Weighted clusters for the spin-1/2 ring-exchange model on a six-coordinated tetragonal net, J = (0.6, 1), K = −0.2

Spins 1/2 sit on an infinite six-coordinated tetragonal net. Its 3D cell has four sites (A1 to A4), and A4(1,0,−1) is A4 shifted by (1,0,−1) cells. Each cell's twelve bonds form two symmetry classes:
class 1, J₁ = 0.6: A1–A4(1,0,−1), A1–A4(0,−1,−1), A2–A3, A2–A3(1,−1,0) (making chains)
class 2, J₂ = 1: A1–A2, A1–A2(1,0,0), A1–A2(0,−1,0), A1–A2(1,−1,0), A3–A4, A3–A4(−1,0,0), A3–A4(0,1,0), A3–A4(−1,1,0) (making sheets)
H = Σ J Sᵢ·Sⱼ + K Σ R counts each bond once, with K = −0.2 and ħ = 1. Each cell has a term R on the rings A1–A2–A3(1,−1,0)–A2(1,−1,0), A1–A2(1,0,0)–A1(1,1,0)–A4(1,0,−1), A1–A4(0,−1,−1)–A3(1,−1,−1)–A4(1,0,−1) and A2–A3–A4–A3(1,−1,0). It is the cyclic permutation of the four spins plus its inverse. Bound the ground-state energy per site, e.

Bounds are rounded outwards (lower ones down, upper ones up), and a tiny safety margin can shift even round values. Unless stated otherwise, gaps and percentages come from the printed numbers.

Let c₁, c₂ be the means of ⟨S·S⟩ over each class and r that of ⟨R⟩ over the rings. Then e = 0.6 c₁ + 2c₂ − 0.2 r. One bond has S·S = −3/4, 1/4 at total spin 0, 1, with levels −0.45, 0.15 in class 1; −0.75, 0.25 in class 2. R lies between −2 and 2. Term by term, e ≥ −0.45 − 2 × 0.75 − 0.4 = −2.3500.

Any state bounds e from above. These repeat a unit along the given cell vectors, perhaps with commuting or disjoint gates on top, so that interval arithmetic can evaluate them on the infinite lattice.
optimized unit | repeated by | e ≤
four unentangled spins | (1,0,0) (0,1,0) (0,0,1) | −0.65 + 10⁻⁶
one 16-site cluster | (2,0,0) (0,2,0) (0,0,1) | −0.7409
one 16-site cluster joined by four 4-site gates | (2,0,0) (1,0,−1) (0,2,0) | −0.7831

For Anderson's cluster bound, spread one cell's total couplings, 2.4 for c₁, 8 for c₂ and −0.8 for r, over the matching terms in a cluster, to make an operator W. Averaged over its symmetry copies, ⟨W⟩ = 4e in the ground state, so e ≥ λ/4 for its lowest eigenvalue λ. The weights can be tuned, and other terms added with weights that cancel over equivalent places, since neither changes that average. These are six of 50 clusters tried with tuned weights, each the best trade-off of bound and simplicity in its size range, except V, picked as a weaker contrast:
I, a class-2 bond with four of its ten neighbours: A1, A2, A3(1,−1,0), A2(1,−1,0), A1(−1,0,0), A1(0,1,0)
II, A1 with its six neighbours and one further site: A1, A4(1,0,−1), A4(0,−1,−1), A3(1,−1,−1), A2, A2(1,−1,0), A2(1,0,0), A2(0,−1,0)
III, A1 with its six neighbours and four further sites: A1, A2, A2(1,−1,0), A3(1,−1,0), A4(1,0,−1), A4(0,−1,−1), A3(1,−1,−1), A2(1,0,0), A2(0,−1,0), A1(1,1,0), A1(−1,−1,0)
IV, A1 with its six neighbours and six further sites: A1, A2, A2(1,−1,0), A3(1,−1,0), A4(1,0,−1), A4(0,−1,−1), A3(1,−1,−1), A2(1,0,0), A2(0,−1,0), A1(1,1,0), A1(−1,−1,0), A3(2,0,−1), A3(0,−2,−1)
V, a square with six of its 16 neighbours and three further sites: A1, A2, A3(1,−1,0), A2(1,−1,0), A2(1,0,0), A2(0,−1,0), A1(1,0,0), A1(−1,0,0), A1(0,1,0), A1(0,−1,0), A4(0,0,−1), A4(1,−1,−1), A3(1,−1,−1)
VI, a class-1 bond with its ten neighbours and four further sites: A1, A4(1,0,−1), A2(1,0,0), A3(1,−1,−1), A1(1,1,0), A4(0,−1,−1), A2(0,−1,0), A3(2,0,−1), A2, A2(1,−1,0), A3(1,0,−1), A3(2,−1,−1), A2(1,0,−1), A3(1,−1,0), A1(−1,−1,0), A4(2,1,−1)

The table has certified lower bounds on e, with the number of free weights in brackets. The gap is from a row's best bound to the best trial state's energy, relative to 0.7331, that state's depth below the infinite-temperature energy −0.05.
cluster | sites | bonds by class | equal weights | tuned weights | added pair terms | added four-site terms | gap | seconds
I | 6 | 2+4 | −1.3185 | −1.1402 (3) | −1.1335 (4) | −1.1335 (5) | 48% | 0.1
II | 8 | 2+6 | −1.1912 | −1.0235 (2) | −1.0180 (4) | none free | 32% | 0.2
III | 11 | 6+8 | −1.2005 | −0.9299 (7) | −0.9184 (12) | −0.9170 (32) | 18% | 3
IV | 13 | 6+10 | −1.1578 | −0.9298 (8) | −0.9134 (18) | not run | 18% | 4
V | 13 | 6+14 | −1.1174 | −1.0881 (6) | −1.0499 (16) | not run | 36% | 2
VI | 16 | 9+12 | −1.1662 | −0.9234 (9) | −0.9027 (25) | not run | 16% | 48
On VI, tuned weights close 63% of the gap from −1.1662 and added pair terms 5.4%. The 11 sites of III beat the 13 of V by 0.1329.

Number the sites of III from 1 to 11. Each row's terms share its weight evenly.
for | terms | equal weight | mean in a ground state of that W | tuned weight
c₁ | 1–5, 1–6 | 0.8 | −0.300 | 2.78
c₁ | 2–4, 3–4 | 0.8 | −0.497 | −0.16
c₁ | 5–10, 6–11 | 0.8 | −0.241 | −0.22
c₂ | 1–2, 1–3 | 2 | −0.311 | 4.05
c₂ | 1–8, 1–9 | 2 | −0.222 | 4.09
c₂ | 5–7, 6–7 | 2 | −0.486 | −0.1
c₂ | 8–10, 9–11 | 2 | −0.661 | −0.04
r | 1–2–4–3 | −0.2 | 0.897 | −0.19
r | 1–6–7–5 | −0.2 | 0.896 | −0.2
r | 1–8–10–5, 11–9–1–6 | −0.4 | 0.629 | −0.41
Equal weights let c₂ be −0.661 on 8–10 but −0.222 on the equivalent 1–8. Tuning gives these two terms the weights −0.020 and 2.0, and both means become −0.333 in a mixture of the tuned W's lowest states. For total Sᶻ = 1/2, 3/2, 5/2, 7/2, 9/2, W's lowest levels are −3.7206, −3.7206, −3.7206, −3.7179, −3.5749, and no other sector goes below the least of them. With these rounded weights, interval Cholesky factorization proves W ≥ −3.7206, so e ≥ −0.9302. The table's −0.9299 comes from a separate certificate, with the weights tuned to seven decimals.

That optimum still tells apart operators that the lattice makes equivalent. Added terms equalize the sets (a) and (b) in turn, each the best of up to four tried, using four of the five further free weights.
set | added terms | mean just before its turn | weight
(a) | S·S on 1–4 | 0.176 | −0.61
(a) | S·S on 1–7 | 0.201 | −0.8
(a) | S·S on 5–8, 6–9 | 0.243 | 1.41
(b) | S·S on 1–10, 1–11 | 0.208 | −1.08
(b) | S·S on 2–3 | 0.250 | 0.93
(b) | S·S on 5–6 | 0.243 | 0.15
The ten earlier weights are now 3.26, −0.53, −0.33, 4.27, 4.18, −0.15, −0.3, −0.22, −0.16, −0.42. With this rounding, W ≥ −3.6751, so e ≥ −0.9188, a gain of 0.0114. With unrounded weights, the two steps bring 67% and 33% of the gain. The table's −0.9184 comes from a separate certificate, with all twelve free weights tuned to seven decimals.

The best lower bound is the table's entry for VI with added pair terms, whose certificate isn't printed. So −0.9027 ≤ e ≤ −0.7831, which is 0.1331 to 0.2527 below the unentangled state's −0.65. Diagonalizing 20 sites with periods (2,−1,0) (1,2,0) (0,0,1) gives an uncertified −0.8711.
uncertified mean | optimum of cluster VI | best trial state | difference × coefficient in e
c₁ | −0.2942 | −0.2281 | 0.0397
c₂ | −0.3290 | −0.3156 | 0.0268
r | 0.3406 | 0.0750 | 0.0531
The last column adds up to 0.1196, which is cluster VI's gap.

Retuning cluster IV, without added terms, at other values of K gives these bounds, beside its uncertified means:
K | e ≥ | c₁ | c₂ | r
−0.8 | −1.4281 | −0.15 | −0.19 | 1.19
−0.6 | −1.2145 | −0.22 | −0.25 | 0.96
−0.4 | −1.0456 | −0.27 | −0.30 | 0.72
0 | −0.8766 | −0.28 | −0.35 | 0.09
0.2 | −0.9006 | −0.22 | −0.35 | −0.34
0.6 | −1.2025 | −0.12 | −0.27 | −0.99
Used as a trial state at another K, the original ground state has energy e + (r)(K + 0.2), which can't be below that row's bound. Since e ≤ −0.7831, K = 0.2 gives r ≥ (−0.9006 + 0.7831)/0.4 ≥ −0.294 and K = −0.8 gives r ≤ (−1.4281 + 0.7831)/(−0.6) ≤ 1.075.